Weighted clusters for the spin-1/2 Heisenberg model in a field on the breathing pyrochlore lattice, J = (0.5, 1), h = 1.5

Spins 1/2 sit on the infinite breathing pyrochlore lattice. Its 3D cell has four sites (A1 to A4), and A2(0,0,1) is A2 shifted by (0,0,1) cells. Each cell's twelve bonds form two symmetry classes:
class 1, J₁ = 0.5: A1–A2, A1–A3, A1–A4, A2–A3, A2–A4, A3–A4 (making tetrahedra)
class 2, J₂ = 1: A1–A2(0,0,1), A1–A3(0,−1,0), A1–A4(−1,0,0), A2–A3(0,−1,−1), A2–A4(−1,0,−1), A3–A4(−1,1,0) (making tetrahedra)
H = Σ J Sᵢ·Sⱼ − h Σ Sᶻᵢ counts each bond once, with h = 1.5 and ħ = 1. Bound the ground-state energy per site, e.

Bounds are rounded outwards (lower ones down, upper ones up), and a tiny safety margin can shift even round values. Gaps and percentages come from the printed numbers.

Let c₁, c₂ be the means of ⟨S·S⟩ over each class and m that of ⟨Sᶻ⟩ over the sites. Then e = 0.75 c₁ + 1.5 c₂ − 1.5 m. Let each bond take the field (1/3)|J| from each end. One bond splits by its total Sᶻ, with levels −0.375, 0.125, −1/24, 7/24 in class 1; −0.75, 0.25, −1/12, 7/12 in class 2. Term by term, e ≥ −(3/2) × 0.375 − (3/2) × 0.75 = −1.6875.

Any state bounds e from above. These repeat a unit along the given cell vectors, perhaps with commuting or disjoint gates on top, so that interval arithmetic can evaluate them on the infinite lattice.
optimized unit | repeated by | e ≤
four unentangled spins | (1,0,0) (0,1,0) (0,0,1) | −0.375 + 10⁻⁶
four spins with 12 commuting gates exp(−iθSᶻSᶻ), one a bond, in local axes | (1,0,0) (0,1,0) (0,0,1) | −0.4831
one 16-site cluster | (1,0,0) (1,−1,1) (0,2,2) | −0.4834
one 16-site cluster joined by three 4-site gates | (1,1,1) (1,0,2) (1,−1,−1) | −0.4957

For Anderson's cluster bound, spread one cell's total couplings, 3 for c₁, 6 for c₂ and −6 for m, over the matching terms in a cluster, to make an operator W. Averaged over its symmetry copies, ⟨W⟩ = 4e in the ground state, so e ≥ λ/4 for its lowest eigenvalue λ. The weights can be tuned, and other terms added with weights that cancel over equivalent places, since neither changes that average. These are six of 46 clusters tried with tuned weights, each the best trade-off of bound and simplicity in its size range, except V, picked as a weaker contrast:
I, a class-1 triangle with two of its ten neighbours: A1, A2, A4, A1(0,0,−1), A4(−1,0,−1)
II, A1 with its six neighbours: A1, A2, A3, A4, A2(0,0,1), A3(0,−1,0), A4(−1,0,0)
III, A1 with its six neighbours and two further sites: A1, A2, A3, A4, A2(0,0,1), A3(0,−1,0), A4(−1,0,0), A3(0,0,1), A4(0,0,1)
IV, a class-1 bond with its eight neighbours and two further sites: A1, A2, A3, A4, A1(0,0,−1), A2(0,0,1), A3(1,−1,0), A4(−1,1,0), A3(0,−1,0), A4(−1,0,0), A3(0,−1,−1), A4(−1,0,−1)
V, a hexagon with six of its twelve neighbours: A1, A2, A3(0,−1,−1), A1(0,−1,−1), A2(0,−1,0), A3(0,−1,0), A4(−1,0,0), A4(−1,0,−1), A4(−1,−1,−1), A1(0,0,−1), A2(0,0,1), A3(0,−2,−1)
VI, a class-1 bond with its eight neighbours and four further sites: A1, A2, A3, A4, A1(0,0,−1), A2(0,0,1), A3(1,−1,0), A4(−1,1,0), A1(0,0,1), A2(0,0,−1), A3(0,−1,0), A4(−1,0,0), A3(0,−1,−1), A4(−1,0,−1)

The table has certified lower bounds on e, with the number of free weights in brackets. The gap is from a row's best bound to the best trial state's energy, relative to that energy's magnitude, 0.4957.
cluster | sites | bonds by class | equal weights | tuned weights | added pair terms | added three-site terms | gap | seconds
I | 5 | 3+3 | −0.8502 | −0.7305 (4) | −0.7252 (8) | −0.7241 (10) | 46% | 0.2
II | 7 | 6+6 | −0.6621 | −0.5533 (4) | −0.5511 (8) | −0.5507 (14) | 11% | 0.4
III | 9 | 9+6 | −0.7587 | −0.5508 (13) | −0.5499 (41) | −0.5466 (145) | 10% | 5
IV | 12 | 6+14 | −0.6404 | −0.5427 (10) | −0.5414 (40) | −0.5372 (178) | 8.4% | 40
V | 12 | 3+18 | −0.9140 | −0.7193 (5) | −0.7155 (17) | −0.7096 (67) | 43% | 14
VI | 14 | 8+14 | −0.7160 | −0.5427 (12) | −0.5413 (48) | not run | 9.2% | 33
On IV, tuned weights close 68% of the gap from −0.6404, added pair terms 0.90% and added three-site terms 2.9%. The 9 sites of III beat the 12 of V by 0.163.

Number the sites of IV from 1 to 12. Each row's terms share its weight evenly.
for | terms | equal weight | mean in a ground state of that W | tuned weight
c₁ | 1–2 | 0.5 | 0.139 | 0.711
c₁ | 1–3, 1–4, 2–3, 2–4 | 2 | −0.349 | 1.951
c₁ | 3–4 | 0.5 | 0.249 | 0.338
c₂ | 1–6, 2–5 | 6/7 | −0.332 | 1.144
c₂ | 1–9, 1–10, 2–11, 2–12 | 12/7 | −0.332 | 2.289
c₂ | 3–8, 4–7 | 6/7 | 0.179 | 0.035
c₂ | 5–11, 5–12, 6–9, 6–10 | 12/7 | 0.250 | 1.688
c₂ | 9–10, 11–12 | 6/7 | 0.250 | 0.844
m | 1, 2 | −1 | −0.280 | −2.318
m | 3, 4 | −1 | 0.400 | −0.821
m | 5, 6 | −1 | 0.461 | −0.953
m | 7, 8 | −1 | 0.496 | −0.002
m | 9, 10, 11, 12 | −2 | 0.461 | −1.906
Equal weights let m be −0.280 on site 1 but 0.496 on the equivalent site 7. Tuning gives these two terms the weights −1.2 and −0.0010, and both means become 0.152 in a mixture of the tuned W's lowest states. For total Sᶻ = 0, 1, 2, 3, 4, W's lowest levels are −2.1702, −2.1714, −2.1716, −2.1649, −2.1582, and no other sector goes below the least of them. With these rounded weights, interval Cholesky factorization proves W ≥ −2.1717, so e ≥ −0.5430. The table's −0.5427 comes from a separate certificate, with the weights tuned to seven decimals.

That optimum still tells apart operators that the lattice makes equivalent. Added terms equalize the set below, the best of up to four tried, using four of the 30 further free weights.
added terms | mean beforehand | weight
Sᶻ₁Sᶻ₆, Sᶻ₂Sᶻ₅ | −0.029 | 0.0259
Sᶻ₁Sᶻ₉, Sᶻ₁Sᶻ₁₀, Sᶻ₂Sᶻ₁₁, Sᶻ₂Sᶻ₁₂ | −0.029 | 0.0517
Sᶻ₃Sᶻ₈, Sᶻ₄Sᶻ₇ | −0.061 | −0.0652
Sᶻ₅Sᶻ₁₁, Sᶻ₅Sᶻ₁₂, Sᶻ₆Sᶻ₉, Sᶻ₆Sᶻ₁₀ | −0.029 | −0.0083
Sᶻ₉Sᶻ₁₀, Sᶻ₁₁Sᶻ₁₂ | −0.029 | −0.0041
The 13 earlier weights are now 0.7074, 1.9524, 0.3402, 1.1396, 2.2792, 0.0579, 1.6822, 0.8411, −2.3265, −0.8097, −0.9542, −0.0011, −1.9085. With this rounding, W ≥ −2.1699, so e ≥ −0.5425, a gain of 0.0005. The table's −0.5414 comes from a separate certificate, with all 40 free weights tuned to seven decimals.

The best lower bound is the table's entry for IV with added three-site terms, whose certificate isn't printed. So −0.5372 ≤ e ≤ −0.4957, which is 0.1207 to 0.1622 below the unentangled state's −0.375. Diagonalizing 16 sites with periods (1,1,1) (1,−1,1) (1,−1,−1) gives an uncertified −0.5123.
uncertified mean | optimum of cluster IV | best trial state | difference × coefficient in e
c₁ | −0.1186 | −0.0194 | 0.0744
c₂ | −0.1311 | −0.0708 | 0.0905
m | 0.1677 | 0.2500 | −0.1235
The last column adds up to 0.0414, which differs from cluster IV's gap of 0.0415 owing to rounding.

Retuning cluster IV, without added terms, at other values of h gives these bounds, beside its uncertified means:
h | e ≥ | c₁ | c₂ | m
0 | −0.4382 | −0.14 | −0.22 | 0.00
0.5 | −0.4478 | −0.15 | −0.21 | 0.03
1 | −0.4767 | −0.16 | −0.17 | 0.11
2 | −0.6579 | −0.05 | −0.06 | 0.26
2.5 | −0.7932 | −0.04 | −0.04 | 0.28
3.5 | −1.1876 | 0.25 | 0.25 | 0.50
Used as a trial state at another h, the original ground state has energy e + (−m)(h − 1.5), which can't be below that row's bound. Since e ≤ −0.4957, h = 2.5 gives m ≤ (−0.7932 + 0.4957)/(−1) ≤ 0.298 and h = 0.5 gives m ≥ (−0.4478 + 0.4957)/1 ≥ 0.047.